A bulk exciton with Rashba coupling in both bands

In effective atomic units, H = ½p² + 0.75(σ_xp_y − σ_yp_x) + 0.4(τ_xp_y − τ_yp_x) − 1/r describes the relative motion at zero total momentum, with Pauli matrices σ and τ for the two carriers and no exchange. Enclose E, the lowest level with J_z = L_z + (σ_z + τ_z)/2 = 0, odd parity under x → −x combined with σ_xτ_x and odd parity in z, in the 3D continuum.

Bounds are rounded outwards (lower ones down, upper ones up). Gaps and percentages come from the printed numbers.

The mirror parity makes the two helicities opposite, so the couplings subtract. Without the attraction, H₀ has in this sector the lowest band ½p² − √((0.35p_y)² + (0.35p_x)²). Its minimum is at |p| = 0.35, where the energy is E₀ = −0.35²/2 = −0.06125. Below, a label (m, spin) stands for its normalized projection on the mirror sector.

Absorbing the coupling into a matrix gauge field costs at most (1.3225 + 1.3225)/2, so the diamagnetic inequality in z > 0 gives E ≥ −0.125 − 1.3225 = −1.4475. Giving 0.29p² to the attraction puts its lowest level in this sector, n = 2, at −0.125/0.58. Then the band of H₀ − 0.29p² starts at −0.35²/0.84 = −7/48. Together, E ≥ −0.3614. From above, the trial function r e^(−λr) with nℓ, m, spin = 2p, 0, ↑↓ has ⟨H⟩ = 0.5λ² − 0.5λ, and λ = 0.5 gives E ≤ −0.125.

To prove E ≥ ε, show that H − ε has no negative eigenvalue. For a share t of the kinetic energy, write H − ε = [t(p² + λ²)/2 − 1/r] + W. The bracket is diagonal in the Sturmians, which are Coulomb functions with the common exponent λ and ⟨1/r⟩ = 1. Its entries are tλn − 1, with n = radial nodes + ℓ + 1, so only the first few are negative. If W ≥ 0, then W ≥ WP(PWP)⁻¹PW for any projector P (Aronszajn), and with P on a few Sturmians that leaves a finite matrix. For one function φ, with w = ⟨s, Wφ⟩ on each Sturmian s, the determinant changes sign, so that one negative eigenvalue is lifted, if ⟨φ, Wφ⟩ + Σw²/(tλn − 1) < 0. Sturmians left out of a table have w = 0.

Take t = 0.56, λ = 0.7 and ε = −0.277. Then the band of H₀ − 0.28p² starts at −0.35²/0.88 = −49/352. That is at least ε + tλ²/2 = −0.1398, so W ≥ 0. For the single Sturmian φ with nℓ, m, spin = 2p, 0, ↑↓,
  Wφ = [0.616/r + 0.032 + 0.75(σ_xp_y − σ_yp_x) + 0.4(τ_xp_y − τ_yp_x)]φ.
The table has each operator's element between s and φ at λ = 1. By scaling, w is their sum with the weights 0.032/0.7 ≈ 0.045714, 0.75 and 0.4, plus 0.616 for s = φ.
s (nℓ, m, spin) | overlap | σ_xp_y − σ_yp_x | τ_xp_y − τ_yp_x | w | tλn − 1 | w²/(tλn − 1)
2p, 0, ↑↓ | 2 | 0 | 0 | 0.7074 | −0.216 | −2.317
3p, 0, ↑↓ | −1 | 0 | 0 | −0.04571 | 0.176 | 0.01187
3d, 1, ↓↓ | 0 | −√2 | √2 | −0.4950 | 0.176 | 1.392
The last column and ⟨φ, Wφ⟩ = 0.7074 add up to −0.21 < 0. That lifts the bracket's only negative entry, so E ≥ −0.277.

Now P takes all Sturmians with n ≤ N. The upper bound is Rayleigh–Ritz's in the same shells, with its own λ, and both are checked in interval arithmetic.
N | functions | λ | t | lower | upper | gap/binding | seconds, given λ
2 | 1 | 0.75 | 0.52 | −0.274 | −0.125 | 0.96 | 0.008
3 | 3 | 0.7 | 0.47 | −0.233 | −0.201 | 0.21 | 0.008
4 | 6 | 0.65 | 0.48 | −0.2192 | −0.2127 | 0.042 | 0.008
6 | 15 | 0.65 | 0.47 | −0.216184 | −0.216023 | 0.0010 | 0.008
8 | 28 | 0.65 | 0.47 | −0.21612149 | −0.2161186 | 1.9e-5 | 0.009
11 | 55 | 0.65 | 0.47 | −0.2161205063 | −0.2161205016 | 3.0e-8 | 0.01
The binding energy obeys 0.1548705016 ≤ E₀ − E ≤ 0.1548705063, and relative gaps use its lower end. The earlier lower bounds fall short of the best upper one by 795% (diamagnetic inequality), 94% (shared kinetic energy) and 39% (one-function projection).

Perturbation theory from −1/8 adds −0.1225 (ℓ = 2) at second order. Its total, −0.2475, is below the best lower bound by 20% of the binding energy.

Keeping only the lowest angular momenta, at N = 8 and the same λ, with t searched afresh:
max ℓ | its weight in ψ at N = 11 (uncertified) | lower | upper
1 | 0.5735 | −0.280 | −0.124
2 | 0.3462 | −0.233 | −0.203
3 | 0.0640 | −0.2192 | −0.2131
4 | 0.0141 | −0.21652 | −0.21568
5 | 0.0019 | −0.216173 | −0.216045

The best Ritz function's moments (uncertified), with the first trial's in brackets, are ⟨1/r⟩ ≈ 0.276 (0.250), ⟨r⟩ ≈ 4.48 (5.00), ⟨σ_xp_y − σ_yp_x⟩ ≈ −0.448 (0), ⟨τ_xp_y − τ_yp_x⟩ ≈ 0.448 (0) and ⟨σ·τ⟩ ≈ −1.56 (−3.00).

Other levels, bounded the same way:
sector | level | lower | upper | level − E ≥ | ≤
J_z = 0, even mirror parity, even in z | 1 | −1.42181 | −1.42180 | −1.20569 | −1.20567
J_z = 0, odd mirror parity, even in z | 1 | −0.61163 | −0.61162 | −0.39551 | −0.39549
J_z = 1, even in z | 1 | −1.26349 | −1.26348 | −1.04737 | −1.04735

Varying a factor on the coupling:
factor | E₀ | binding at least | at most
0.3 | −0.005513 | 0.12990 | 0.12991
0.7 | −0.03001 | 0.14406 | 0.14407
1 | −0.06125 | 0.15487 | 0.15488
1.4 | −0.1201 | 0.16728 | 0.16729